A Schur complement for atoms coupled to cavities on a graph of eight sites and 16 bonds

The bonds ⟨ij⟩ are 1–2, 1–3, 1–4, 2–5, 2–6, 3–4, 3–5, 3–6, 3–7, 4–5, 4–6, 4–8, 5–6, 5–8, 6–7, 7–8. N bosonic excitations hop by −Σ t(bᵢ†bⱼ + bⱼ†bᵢ). On sites 1, 2, 7 and 8 a two-level atom holds at most one, at energy δ, and elsewhere a cavity holds any number, at energy 0. Enclose the lowest eigenvalue E₀ for
  (a) N = 2; t = 1 on 3–5, 4–6, 2 on 3–4, 3–6, 4–5, 5–6 and 3 elsewhere; δ = 4
  (b) N = 2; t = 1; δ = −6
  (c) N = 2; t = 3; δ = 2

Bounds, including intermediate ones, are rounded outwards (lower ones down, upper ones up). Percentages come from the rounded numbers as printed.

(a) Use the symmetric wavefunction ψ of the N positions, labelled by the sites' occupations. A hop from a site with n bosons then carries a factor n. No off-diagonal element is positive, so by Perron–Frobenius some ground state is nonnegative and has every symmetry. Up to the site permutations (1 7 2 8)(3 6 5 4) and (1 2)(3 6)(4 5), the amplitudes (with their weights) are ψ₁ on 11000000 (4), ψ₂ on 10100000 (16), ψ₃ on 10001000 (16), ψ₄ on 10000010 (8), ψ₅ on 00200000 (4), ψ₆ on 00110000 (8), ψ₇ on 00101000 (4). The weight w counts the configurations that share an amplitude, times N!/Π nᵢ!. H is symmetric for the squared norm Σ wψ², and ⟨H⟩ = Σ wψ(Hψ)/Σ wψ². On the amplitudes, H acts as
  (Hψ)₁ = 8ψ₁ − 12ψ₃
  (Hψ)₂ = 2ψ₂ − 6ψ₃ − 3ψ₄ − 3ψ₅ − 3ψ₆
  (Hψ)₃ = −3ψ₁ − 6ψ₂ + 2ψ₃ − 3ψ₄ − 3ψ₆ − 3ψ₇
  (Hψ)₄ = −6ψ₂ − 6ψ₃ + 2ψ₄
  (Hψ)₅ = −12ψ₂ − 8ψ₆ − 2ψ₇
  (Hψ)₆ = −6ψ₂ − 6ψ₃ − 4ψ₅ − 2ψ₆ − 4ψ₇
  (Hψ)₇ = −12ψ₃ − 2ψ₅ − 8ψ₆

Single out ψ₆, which has the lowest diagonal entry. Call its index a, and write Hₐₖ for the coefficient of ψₖ in (Hψ)ₐ. The block Q of the other amplitudes has no positive off-diagonal element. So for any positive vector u, it exceeds the diagonal matrix of the ratios dₖ = (Qu)ₖ/uₖ by a sum of squares. Eliminating those amplitudes then proves H ≥ E, if E is below every dₖ and Σₖ HₐₖHₖₐ/(dₖ − E) ≤ Hₐₐ − E. With u = (1, …, 1) the ratios are −4, −10, −13, −10, −14, −14, and E = −19.28 passes:
  18/(−10 + 19.28) + 18/(−13 + 19.28) + 32/(−14 + 19.28) + 32/(−14 + 19.28) ≤ 16.9272 ≤ −2 + 19.28 = 17.28.

With u = (3, 6, 6, 4, 10, 10) the ratios are −16, −11, −25/2, −16, −46/5, −46/5, and E = −17.07 passes:
  18/(−11 + 17.07) + 18/(−25/2 + 17.07) + 32/(−46/5 + 17.07) + 32/(−46/5 + 17.07) ≤ 15.0363 ≤ −2 + 17.07 = 15.07.

For an upper bound, ψ = (3, 6, 6, 4, 10, 10, 10) has Hψ = (−48, −96, −105, −64, −172, −172, −172) and ⟨H⟩ = (−576 − 9216 − 10080 − 2048 − 6880 − 13760 − 6880)/(36 + 576 + 576 + 128 + 400 + 800 + 400) = −4120/243 ≤ −16.9547. Second-order perturbation theory, Hₐₐ − Σₖ HₐₖHₖₐ/(Hₖₖ − Hₐₐ), gives −2 − 9/2 − 9/2 − 16 − 16 = −43, provably too low.

Hence −17.07 ≤ E₀ ≤ −16.9547, a gap of 0.68% of the trial energy's depth below the best unsymmetrized configuration (at 0). Numerically (uncertified) E₀ ≈ −16.9707, so the lower bound has 86% of the slack.

(b) Now
  (Hψ)₁ = −12ψ₁ − 4ψ₃
  (Hψ)₂ = −7ψ₂ − 3ψ₃ − ψ₄ − ψ₅ − ψ₆
  (Hψ)₃ = −ψ₁ − 3ψ₂ − 7ψ₃ − ψ₄ − ψ₆ − ψ₇
  (Hψ)₄ = −2ψ₂ − 2ψ₃ − 14ψ₄
  (Hψ)₅ = −4ψ₂ − 4ψ₆ − 2ψ₇
  (Hψ)₆ = −2ψ₂ − 2ψ₃ − 2ψ₅ − 2ψ₆ − 2ψ₇
  (Hψ)₇ = −4ψ₃ − 2ψ₅ − 4ψ₆

Single out ψ₄. With u = (12, 8, 9, 4, 4, 4) the ratios are −15, −91/8, −107/9, −14, −29/2, −15, and E = −15.15 passes:
  2/(−91/8 + 15.15) + 2/(−107/9 + 15.15) ≤ 1.1431 ≤ −14 + 15.15 = 1.15.

For an upper bound, ψ = (9, 6, 7, 22, 3, 3, 3) has Hψ = (−136, −91, −104, −334, −42, −44, −46) and ⟨H⟩ = (−4896 − 8736 − 11648 − 58784 − 504 − 1056 − 552)/(324 + 576 + 784 + 3872 + 36 + 72 + 36) ≤ −15.1185. Second-order perturbation theory gives −14 − 2/7 − 2/7 ≈ −14.571, provably too high.

Hence −15.15 ≤ E₀ ≤ −15.1185, a gap of 1.0% of the trial energy's depth below the best unsymmetrized configuration (at −12). Numerically E₀ ≈ −15.1222, so the lower bound has 88% of the slack.

(c) Now
  (Hψ)₁ = 4ψ₁ − 12ψ₃
  (Hψ)₂ = −ψ₂ − 9ψ₃ − 3ψ₄ − 3ψ₅ − 3ψ₆
  (Hψ)₃ = −3ψ₁ − 9ψ₂ − ψ₃ − 3ψ₄ − 3ψ₆ − 3ψ₇
  (Hψ)₄ = −6ψ₂ − 6ψ₃ − 2ψ₄
  (Hψ)₅ = −12ψ₂ − 12ψ₆ − 6ψ₇
  (Hψ)₆ = −6ψ₂ − 6ψ₃ − 6ψ₅ − 6ψ₆ − 6ψ₇
  (Hψ)₇ = −12ψ₃ − 6ψ₅ − 12ψ₆

Single out ψ₆. With u = (1, …, 1) the ratios are −8, −16, −19, −14, −18, −18, and E = −26.7 passes:
  18/(−16 + 26.7) + 18/(−19 + 26.7) + 72/(−18 + 26.7) + 72/(−18 + 26.7) ≤ 20.5717 ≤ −6 + 26.7 = 20.7.

With u = (3, 6, 6, 4, 11, 11) the ratios are −20, −35/2, −19, −20, −138/11, −138/11, and E = −24.3 passes:
  18/(−35/2 + 24.3) + 18/(−19 + 24.3) + 72/(−138/11 + 24.3) + 72/(−138/11 + 24.3) ≤ 18.2939 ≤ −6 + 24.3 = 18.3.

For an upper bound, ψ = (1, 2, 2, 1, 4, 4, 4) has Hψ = (−20, −47, −50, −26, −96, −96, −96) and ⟨H⟩ = (−80 − 1504 − 1600 − 208 − 1536 − 3072 − 1536)/(4 + 64 + 64 + 8 + 64 + 128 + 64) = −2384/99 ≤ −24.0808. Second-order perturbation theory gives −6 − 18/5 − 18/5 − 12 − 12 = −37.2, provably too low.

Hence −24.3 ≤ E₀ ≤ −24.0808, a gap of 0.91% of the trial energy's depth below the best unsymmetrized configuration (at 0). Numerically E₀ ≈ −24.0955, so the lower bound has 93% of the slack.